IMS localization for a quartic double well

(a) A particle on the line has H = −d²/dx² + V with V = x⁴ − 9x²/2 + x (ħ²/2m = 1). E₀ is its lowest energy. Bound E₀ from below by treating each well separately.
(b) As in (a), with V = x⁴ − 8x² + x.

Bounds are rounded outwards (lower ones down, upper ones up), and the cost α′² is rounded up. Gaps and percentages come from the rounded numbers as printed.

(a) Let J₊ = sin α and J₋ = cos α, where α rises linearly from 0 to π/2 across |x| < L. Then H = ΣJ(H − α′²)J. On each piece, −d²/dx² ≥ W′ − W² can use its own W; put U = V + W′ − W². With L = 1/2, the cost inside is α′² = π²/4 < 5/2.

Left piece. W = −3x²/4 − x/4 + 1 gives U = 7x⁴/16 − 3x³/8 − 49x²/16 − 5/4. For x = −1/2 − t with t ≥ 0, U = 7t⁴/16 + 5t³/4 − 59t²/32 − 41t/16 − 497/256, and
  U + 19/4 = t(t − 1)²(7t/16 + 17/8) + (63/32)(t − 25/21)² + 33/1792 ≥ 0
For |x| ≤ 1/2,
  U + 51/25 = 7x⁴/16 − 3x³/8 − 49x²/16 + 79/100 = (7/16)x²(x − 3/7)² + (22/7)(x + 1/2)(1/2 − x) + 3/700 ≥ 0
The piece's bound is min(−19/4, −51/25 − 5/2) = −19/4.

Right piece. W = 0 gives U = x⁴ − 9x²/2 + x. For x = 1/2 + t with t ≥ 0, U = t⁴ + 2t³ − 3t² − 3t − 9/16, and
  U + 29/8 = t⁴ + 2t³ − 3t² − 3t + 49/16 = t(t − 1)²(t + 4) + 4(t − 7/8)² ≥ 0
For |x| ≤ 1/2,
  U + 8/5 = x⁴ − 9x²/2 + x + 8/5 = (x + 1/2)[(1/2 − x)[(x + 1/2)(1/2 − x) + 4] + 1] + 3/80 ≥ 0
The piece's bound is min(−29/8, −8/5 − 5/2) = −41/10. Hence E₀ ≥ −19/4 = −4.75.

Upper bound. The mean energy of any trial state is at least E₀. Take ψ = φ = e^(−3(x + 4/3)²/2), so that ψ′/φ = −3x − 4. Averaging over the normalized φ², x is Gaussian with mean −4/3 and variance 1/6, so ⟨x⟩ = −4/3, ⟨x²⟩ = 35/18 and ⟨x⁴⟩ = 1627/324. Then
  kinetic = ⟨9x² + 24x + 16⟩ = 35/2 − 32 + 16 = 3/2
  potential = ⟨x⁴ − 9x²/2 + x⟩ = 1627/324 − 35/4 − 4/3 = −410/81
and E₀ ≤ 3/2 − 410/81 = −577/162 < −3.56.

So −4.75 ≤ E₀ ≤ −3.56, a gap of 41% of the zero-point energy (2.93). Numerically (uncertified) E₀ ≈ −3.663. On the same scale the lower bound misses it by 37%, and the upper by 3.5%. One quadratic W for the whole line would reach about −4.98 (uncertified).

(b) With L = 1, the cost inside is α′² = π²/16 < 5/8.

Left piece. W = −x² − 3x/16 + 7/2 gives U = −3x³/8 − 265x²/256 + 5x/16 − 199/16. For x = −1 − t with t ≥ 0, U = 3t³/8 + 23t²/256 − 161t/128 − 3433/256, and
  U + 2841/200 = 3t³/8 + 23t²/256 − 161t/128 + 5087/6400 = (t − 1)²(3t/8 + 35/64) + (75/256)(t − 23/25)² ≥ 0
For |x| ≤ 1,
  U + 3465/256 = −3x³/8 − 265x²/256 + 5x/16 + 281/256 = (1 − x)[(x + 1)(3x/8 + 265/256) + 1/16] ≥ 0
The piece's bound is min(−2841/200, −3465/256 − 5/8) = −2841/200.

Right piece. W = x² − x − 2 gives U = 2x³ − 5x² − x − 5. For x = 1 + t with t ≥ 0, U = 2t³ + t² − 5t − 9, and
  U + 91/8 = 2t³ + t² − 5t + 19/8 = 2t(t − 3/4)² + 4(t − 49/64)² + 31/1024 ≥ 0
For |x| ≤ 1,
  U + 11 = 2x³ − 5x² − x + 6 = (x + 1)[(1 − x)(5 − 2x) + 1] ≥ 0
The piece's bound is min(−91/8, −11 − 5/8) = −93/8. Hence E₀ ≥ −2841/200 = −14.205.

Upper bound. Take ψ = φ = e^(−2(x + 23/12)²), so that ψ′/φ = −4x − 23/3. Averaging over the normalized φ², x is Gaussian with mean −23/12 and variance 1/8, so ⟨x⟩ = −23/12, ⟨x²⟩ = 547/144 and ⟨x⁴⟩ = 337945/20736. Then
  kinetic = ⟨16x² + 184x/3 + 529/9⟩ = 547/9 − 1058/9 + 529/9 = 2
  potential = ⟨x⁴ − 8x² + x⟩ = 337945/20736 − 547/18 − 23/12 = −331943/20736
and E₀ ≤ 2 − 331943/20736 < −14.008.

So −14.205 ≤ E₀ ≤ −14.008, a gap of 5.0% of the zero-point energy (3.97). Numerically (uncertified) E₀ ≈ −14.0498. On the same scale the lower bound misses it by 3.9%, and the upper by 1.1%. One quadratic W for the whole line would reach about −15.953 (uncertified).